Torsional levels of 2-phenylpyrrole

Let φ be the N–C–C–C dihedral angle of 2-phenylpyrrole (SMILES c1ccc(-c2ccc[nH]2)cc1). In cm⁻¹, on 2π-periodic functions,

H = −F d²/dφ² + V, F = 0.489, V = 383 − 423 cos 2φ + 228 cos 4φ + 49 cos 6φ + 16 cos 8φ.

V was fitted to MP2/def2-TZVP energies along a relaxed scan (rms error 4 cm⁻¹), and F to the inverse reduced moment of inertia; the rounded numbers define H. Let E₀ < E₁ < … be the levels whose states are even in φ and have period π. Bound the ground level E₀ and the spacings above it, and find what they prove about the shape of 2-phenylpyrrole. All claims are about this model, not about experiment.

Bounds, including derived ones, the tabulated min U and any figure marked "at least" or "at most", are rounded outwards (lower ones down, upper ones up). Percentages come from the printed numbers.

Between 0° and 90°, V peaks at 0° (253.0) and 90° (1001.0). The well at 29° has V = 0.208 and V″ = 4909.85, so its harmonic quantum is √(2·0.489·4909.85) = 69.295 and its harmonic ground level 34.856.

For any S(φ), Barta's inequality with exp S gives E₀ ≥ min U, where U = V − 0.489(S″ + S′²). A cosine series S makes U a polynomial in cos 2φ, whose minimum is checked by Sturm's theorem.

S = 9.2 cos 2φ − 4.2 cos 4φ gives U ≈ 231.2 − 253.8 cos 2φ + 277.9 cos 4φ − 102.2 cos 6φ + 85.0 cos 8φ, with the minima 23.9 at 28° and 26.4 at 52°.

S = 2.15 cos 2φ − 0.782 cos 4φ − 1.57 cos 6φ gives a U with the minima 31.85 at 25° and 31.86 at 35°.

S = 9.551 cos 2φ − 5.462 cos 4φ + 0.289 cos 6φ − 0.4896 cos 8φ gives a U with the minima 32.75 at 25°, 32.75 at 34° and 32.79 at 64°.

cosines in S | best min U found | distance to the upper bound 33.989836, relative to the zero-point energy 33.8 | time
1 | 0.2 | 100% | 50 ms
2 | 23.9 | 30% | 100 ms
3 | 31.8 | 6.5% | 100 ms
4 | 32.7 | 3.8% | 200 ms
6 | 33.72 | 0.80% | 300 ms
8 | 33.916 | 0.22% | 500 ms
12 | 33.976 | 0.041% | 1.2 s

Excited levels need another argument. Keep cos mφ for even m ≤ M. Within the omitted waves H ≥ 0.489m², and only the first 4 of them couple back, so a finite matrix bounds every level from below. That floor passes E₁ only from m ≈ √(99.61/0.489) = 14.3. The upper ends are Ritz values, and the results after this table use M = 48. Rows that would repeat the one above are left out.

M | E₀ | E₁ | time
6 | [−106, 71] | [14, 204] | 6 ms
12 | [−45, 39] | [47, 124] | 6 ms
18 | [29.6, 34.4] | [57, 103] | 7 ms
24 | [33.962, 34.003] | [99.44, 99.76] | 10 ms
30 | [33.98961, 33.99004] | [99.6126, 99.6173] | 10 ms
36 | [33.989834, 33.989837] | [99.614257, 99.614296] | 10 ms
42 | [33.989835, 33.989836] | [99.614267, 99.614268] | 20 ms

In this table Barta's bound with 4 cosines is passed at M = 24. The lowest harmonic level, 34.856, is too high by at least 0.86.

With E₁ in [99.614267, 99.614268], the spacing E₁ − E₀ is 65.624 to 65.625. The same truncation works in the other sectors, where the bounds are subtracted before rounding. Among sin mφ with even m, the lowest level is 0.00015104 to 0.00015105 above E₀. Among cos mφ with odd m, the lowest level is at most 7×10⁻¹⁰ above E₀. Among sin mφ with odd m, the lowest level is 0.00015104 to 0.00015105 above E₀. E₀ is about 219.0 below the lowest peak, at 0°.

Gaps and ratios use the printed bounds unless stated. Intermediate decimals and uncertified values are each rounded from full precision.